Two fermions and an impurity in a one-dimensional trap

Two identical fermions A of mass 4 and an atom B of mass 1 move on a continuous line, each in a harmonic trap with ħ = ω = 1. Pairs repel by gδ(x − x′), with g(AB) = 2. E is the second level of even parity of the internal motion, without the centre of mass's ½.

Bounds are rounded outwards (lower ones down, upper ones up). Gaps come from the printed numbers.

In mass-scaled coordinates this is a plane oscillator, where a pair of reduced mass μ makes a δ line of strength γ = g√μ: 2√(4/5) = 1.7889 for AB. Each ordering fills a wedge of angle φ, with cos²φ = 2 × (4/5)/4² = 1/10 (71.565°) for AAB and cos²φ = (4/5) × (4/5)/1² = 16/25 (36.870°) for ABA. Free levels are 3, 5, 5, 7, 7, 7, 9, 9, …, and hard cores on all three pairs give 3 + 180°/71.565° in AAB, so 5 ≤ E ≤ 5.516.

In the free states with (3, 1) and (1, 3) quanta along and across AA, √π V = 2 × 1.7889 × [[0.2858, −0.1283], [−0.1283, 0.4658]] ≈ [[1.023, −0.459], [−0.459, 1.667]], with eigenvalues 0.784 and 1.906, so first order estimates 5 + 0.784/√π = 5.442.

Weinstein weakens each line by letting it act on only n Hermite modes. With G their free resolvent, each negative eigenvalue of 1/γ + G(ε) is a level lifted above ε. One mode for each line lifts this level by less than 0.01.

Rayleigh–Ritz with polynomials in each wedge's polar coordinates gives upper bounds. Gaps are relative to the shift from 5, about 0.248.
n | trial functions | lower | upper | gap | time
1 | hard cores | 5.00 | 5.52 | 210% | 20 ms
2 | hard cores | 5.08 | 5.52 | 177% | 30 ms
4 | 36 | 5.24796 | 5.24835 | 0.16% | 30 ms
8 | 78 | 5.2481438 | 5.2481522 | 0.0034% | 50 ms
16 | 170 | 5.24815135 | 5.24815194 | 0.00024% | 0.11 s
So 5.24815135 ≤ E ≤ 5.24815194.

The same methods enclose the other low levels of this symmetry.
level | free | bounds (lower at n = 8) | all cores hard
lowest | 3 | [3.274469, 3.274472] | 1 + 180°/71.565° ≈ 3.515 in AAB
third | 5 | [5.601510, 5.601511] | 1 + 360°/71.565° ≈ 6.030 in AAB
fourth | 7 | [7.229054, 7.229079] | 5 + 180°/71.565° ≈ 7.515 in AAB
fifth | 7 | [7.546563, 7.546565] | 3 + 360°/71.565° ≈ 8.030 in AAB
sixth | 7 | [7.773118, 7.773130] | 1 + 540°/71.565° ≈ 8.546 in AAB

Scaling all couplings:
g(AB) | lower at n = 16 | upper
0.2 | 5.0412340 | 5.0412341
1 | 5.1603686 | 5.1603688
4 | 5.3382203 | 5.3382225
20 | 5.4680797 | 5.4680889